Certifying the spin gap of a C₁₂H₁₂ non-Kekulé diradical with one square in the Hubbard model

The molecule is C₁₂H₁₂, with the SMILES [CH2]C(=C)C([CH2])=CC=CC1=CC=C1. Its 12 carbons, numbered in that order, have one π orbital each, and the 12 bonds are 1–2–3, 4–5, 6–7–…–12, 2–4, 4–6 and 9–12. The Hamiltonian is H = −t Σ hᵢⱼ + U Σ nᵢ↑nᵢ↓, where hᵢⱼ = Σσ (c†ᵢσ cⱼσ + h.c.) hops along a bond. Here t = 1 and U = 2, so energies are in units of t.

For 12 π electrons in this finite lattice model, E(S) is the lowest energy with total spin S. Which spin lies lowest, and by how much?

Bounds are rounded outwards (lower ones down, upper ones up). Gaps and ratios come from the rounded numbers.

The Hückel levels are ±2.2091, ±2.0455, ±1.4142, ±0.9033, ±0.3465 and 0 (twice), so 12 free electrons leave an open shell, with two in the two orbitals at 0. That level is spanned by |1⟩ − |3⟩ and |10⟩ − |12⟩, which share no atom. Atoms 1, 3, 4, 7, 9 and 11 form one sublattice, against six in the other, so Lieb's theorem gives S = 0, but not the size of the gap. The table has the first four of the seven possible spins.

S | multiplets | free electrons | E(S) ≤ (Lanczos vector)
0 | 226,512 | −13.84 | −9.2718
1 | 382,239 | −13.84 | −9.2664
2 | 196,625 | −13.14 | −8.7865
3 | 44,044 | −11.34 | −7.6289

The trial states suggest Δ = E(1) − E(0) ≈ 0.0054, but a positive lower bound on Δ needs a lower bound on E(1) above −9.2718. We minimize ⟨H⟩ over moments for which ⟨A†B⟩ is a positive semidefinite matrix, and verify the dual solution in interval arithmetic. The sector enters as ⟨A†Z⟩ = 0 for Z = Σnᵢ − 12 and the total Sᶻ − S and S⁺, which annihilate a multiplet's top state. Moments are averaged over particle–hole conjugation and the four permutations of the atoms that preserve H. Rung 0 draws A and B from 1, cᵢσ, nᵢ, nᵢ↑nᵢ↓, cᵢ↑cᵢ↓ and the spins Sᵢ, and each later rung adds a family, all together with adjoints, spin-rotated images and i ↔ j.

rung | added | moments | seconds | E(0) ≥ | E(1) ≥ | Δ ≥ | Δ ≤
0 | – | 223 and 394 | 0.3 | −13.8372 | −13.8372 | −4.5654 | 4.5708
1 | nᵢ↓cᵢ↑ on the 12 atoms | 290 and 533 | 0.4 | −10.0229 | −9.8479 | −0.5761 | 0.7565
2 | Sᶻᵢcⱼ↑ + S⁻ᵢcⱼ↓ on the 12 bonds | 508 and 1002 | 1.5 | −9.5620 | −9.4947 | −0.2229 | 0.2956
3 | Sᶻᵢcₖ↑ + S⁻ᵢcₖ↓ on the 13 pairs i, k two bonds apart | 909 and 1845 | 5.8 | −9.4104 | −9.3921 | −0.1203 | 0.1440
4 | c†ⱼ↓cᵢ↑cᵢ↓ on the 12 bonds | 1366 and 2800 | 16 | −9.4048 | −9.3858 | −0.1140 | 0.1384
5 | c†ᵢσ cⱼσ′ and cᵢσ cⱼσ′ on the 12 bonds | 1585 and 3318 | 26 | −9.3875 | −9.3679 | −0.0961 | 0.1211
6 | nᵢcⱼ↑ on the 12 bonds | 2130 and 4449 | 52 | −9.3625 | −9.3433 | −0.0715 | 0.0961

No rung proves Δ > 0: the last leaves 0.0769 between the bounds on E(1), which is 14 times the expected gap. The differences of each rung's two lower bounds, 0.1750, 0.0673, 0.0183, 0.0190, 0.0196 and 0.0192 from rung 1 on, are only estimates. At rung 3, a rotation-invariant mixture with only ⟨S²⟩ ≥ 2 has 909 moments and gives E(1) ≥ −9.4105, a loss of 0.0184. Keeping Sᶻ = 1 but dropping the condition on S⁺ gives −9.3924, a loss of 0.0003.

Some uncertified moments at rung 6, beside the symmetry-averaged trial states', are:

moment | S = 0, optimum | S = 0, trial | S = 1, optimum | S = 1, trial
⟨Sᶻ₁⟩ | 0.000 | 0.000 | 0.278 | 0.288
⟨Sᶻ₂⟩ | 0.000 | 0.000 | −0.061 | −0.066
⟨Sᶻ₄⟩ | 0.000 | 0.000 | 0.008 | 0.010
⟨Sᶻ₅⟩ | 0.000 | 0.000 | 0.013 | −0.012
⟨Sᶻ₆⟩ | 0.000 | 0.000 | 0.023 | 0.018
⟨Sᶻ₇⟩ | 0.000 | 0.000 | −0.003 | −0.007
⟨Sᶻ₈⟩ | 0.000 | 0.000 | 0.029 | 0.032
⟨Sᶻ₉⟩ | 0.000 | 0.000 | −0.022 | −0.033
⟨h₁₂⟩ | 1.206 | 1.215 | 1.208 | 1.217
⟨h₂₄⟩ | 0.723 | 0.689 | 0.709 | 0.680
⟨h₄₅⟩ | 1.405 | 1.473 | 1.417 | 1.486
⟨h₄₆⟩ | 0.930 | 0.872 | 0.924 | 0.863
⟨h₆₇⟩ | 1.361 | 1.421 | 1.371 | 1.431
⟨h₇₈⟩ | 1.055 | 0.996 | 1.044 | 0.986
⟨h₈₉⟩ | 1.298 | 1.355 | 1.306 | 1.365
⟨h₉,₁₀⟩ | 0.767 | 0.739 | 0.763 | 0.735
electrons per orbital at −0.9033 | 1.884 | 1.888 | 1.886 | 1.889
electrons per orbital at −0.3465 | 1.714 | 1.790 | 1.720 | 1.807
electrons per orbital at 0.0000 | 1.000 | 1.000 | 1.000 | 1.000
electrons per orbital at 0.3465 | 0.286 | 0.210 | 0.280 | 0.193

For other values of U the first rungs give these lower bounds on Δ.

U | E(0) ≤ | E(1) ≤ | difference | rung 1 | rung 2 | rung 3
1 | −11.319 | −11.319 | 0.000 | −0.225 | −0.089 | −0.042
4 | −6.458 | −6.430 | 0.028 | −0.984 | −0.394 | −0.196
8 | −3.795 | −3.763 | 0.032 | −0.971 | −0.387 | −0.136
16 | −2.008 | −1.989 | 0.019 | −0.631 | −0.244 | −0.057